O(5) quantum rotors on the stacked honeycomb lattice

Each site of the infinite stacked honeycomb lattice (honeycomb layers directly above one another) has a unit vector n with 5 components, whose squared angular momentum L² has levels l(l + 3). A site has 3 in-plane bonds and 2 interlayer bonds.
H = ½ Σ L_i² − 3 Σ_in-plane n_i·n_j − 0.3 Σ_interlayer n_i·n_j.
Bound the ground-state energy per site, e.

Bounds are rounded outwards (lower ones down, upper ones up). Gaps come from the printed bounds.

Write the coupling as −4.8n·γn, where the matrix γ has 5/16 on in-plane bonds and 1/32 on interlayer bonds. Then −1 ≤ γ ≤ 1, and dropping L² gives e ≥ −4.8. Next give each bond the share |γ_ij| of its ends' kinetic energy. Its ground state is rotation invariant, and there it is |γ_ij| times the pendulum L² − 9.6 cos θ, with cos θ = n_i·n_j, which is tridiagonal on the zonal harmonics C_l, since cos θ C_l = ((l + 3)C_(l+1) + l C_(l−1))/(2l + 3). Its off-diagonal entries are negative, so putting any positive numbers in place of the C_l bounds it by the least ratio of a row's value to its C_l. Successive ratios C_l/C_(l−1) = 0.344, 0.225, 0.157, 0.139, 1, 1, … give at least −3.312. The shares add up to ½ per site, so e ≥ −1.656.

Completing a square gives L_i² ≥ div F_i − F_i² for any tangent field F_i. For a matrix B = b(γ), let F_i be the part of (Bn)_i tangent to the sphere, and s = n_i·(Bn)_i. Then L_i² ≥ 4(B_ii − s) + s² − (Bn)_i², and s² − 4s ≥ −4. What is left of H is a quadratic form in unit vectors, which its extreme eigenvalue bounds, so
e ≥ 2 tr b − 2 − ½ max(b² + 9.6γ),
with the trace taken per site and the maximum over −1 ≤ γ ≤ 1. Closed walks, with steps u = 5/16 and v = 1/32, give tr γ² = 3u² + 2v² = 151/512, tr γ⁴ = 15u⁴ + 36u²v² + 6v⁴ ≈ 0.146 and tr γ⁶ = 93u⁶ + 450u⁴v² + 270u²v⁴ + 20v⁶ ≈ 0.0908, while tr γ = tr γ³ = tr γ⁵ = 0.
b = 2.91 − 1.65γ has tr b = 2.91 and b² + 9.6γ = 8.4681 − 0.003γ + 2.7225γ² ≤ 11.194, so e ≥ −1.777.
b = 3.17 − 1.71γ − 0.65γ² has tr b ≈ 2.97830 and b² + 9.6γ = 10.0489 − 1.2414γ − 1.1969γ² + 2.223γ³ + 0.4225γ⁴ ≤ 10.258, so e ≥ −1.173.
b = 3.16 − 1.52γ − 0.64γ² − 0.38γ³ has tr b = 2.97125 and b² + 9.6γ = 9.9856 − 0.0064γ − 1.7344γ² − 0.456γ³ + 1.5648γ⁴ + 0.4864γ⁵ + 0.1444γ⁶ ≤ 9.986, so e ≥ −1.051.
The spherical model's b = √(9.6 − 9.6γ) has tr b ≥ 2.9538 by Gauss quadrature, so e ≥ −0.893, which is the spin-wave energy less 2.

From above, independent rotors with |ψ|² = exp(κ cos θ) have ⟨cos θ⟩ = m(κ) = I_(5/2)(κ)/I_(3/2)(κ) and energy ½κm − 4.8m². At κ = 3.9, m = 0.5741 and e ≤ −0.462. Let h = 9.6γn. The Jastrow state |ψ|² = exp(½β Σ n·h) has, by parts, the energy (½β − ½)⟨n·h⟩. Take β = 0.37. Given the neighbours, n·h has the mean |h|m(β|h|). As m(x)/x falls, |h| ≤ 9.6, and ⟨h²⟩ ≥ 27.18 by Griffiths' inequality, ⟨n·h⟩ ≥ 2.83125m(3.552) ≥ 1.540, and e ≤ −0.485. Let |ψ|² be the distribution of the directions of Gaussian vectors, each component with covariance R = (9.6 + 0.29 − 9.6γ)^(−1/2), plus 0.043 in every entry. Their correlation ρ ≥ 0.2926 and 0.1347 across bonds gives ⟨n_i·n_j⟩ = (128/(45π))ρ ₂F₁(½, ½; 7/2; ρ²) ≥ 0.2665 and 0.1221. The kinetic energy is ⅛ of the Fisher information under rotations, which forgetting the lengths can't raise. So it is at most (5/2)(R_ii (R⁻¹)_ii − 1) ≤ 0.6706, and e ≤ 0.6706 − 9/2 × 0.2665 − 0.3 × 0.1221 ≤ −0.565.

The table collects the lower bounds, by the degree of b. Gaps to −0.565 are relative to the best trial state's |e|, 0.565.
method | e ≥ | gap | seconds
single bonds | −1.656 | 193% | –
degree 1 | −1.777 | 215% | 0.007
degree 2 | −1.173 | 108% | 0.01
degree 3 | −1.051 | 86% | 0.01
degree 5 | −0.938 | 66% | 0.02
degree 8 | −0.906 | 60% | 0.07
square root | −0.893 | 58% | 0.1
So −0.893 ≤ e ≤ −0.565. Second-order perturbation theory gives −(3/2 × 9 + 0.09)/20 ≈ −0.680, which isn't excluded. Spin waves give −4.8 + 2 × 2.954 ≈ 1.11, above a trial state.

With the coupling scaled, and the better lower bound's gap relative to the size of the upper bound:
factor | e ≥ (bonds) | e ≥ (square root) | e ≤ | state | gap
1/8 | −0.03572 | −0.01327 | −0.01050 | Jastrow | 26%
1/4 | −0.1394 | −0.0530 | −0.0408 | Jastrow | 30%
1/2 | −0.511 | −0.211 | −0.149 | Jastrow | 42%
2 | −4.65 | −3.25 | −2.64 | product | 23%
4 | −11.69 | −9.39 | −8.59 | product | 9.3%
16 | −60.56 | −55.17 | −53.77 | product | 2.6%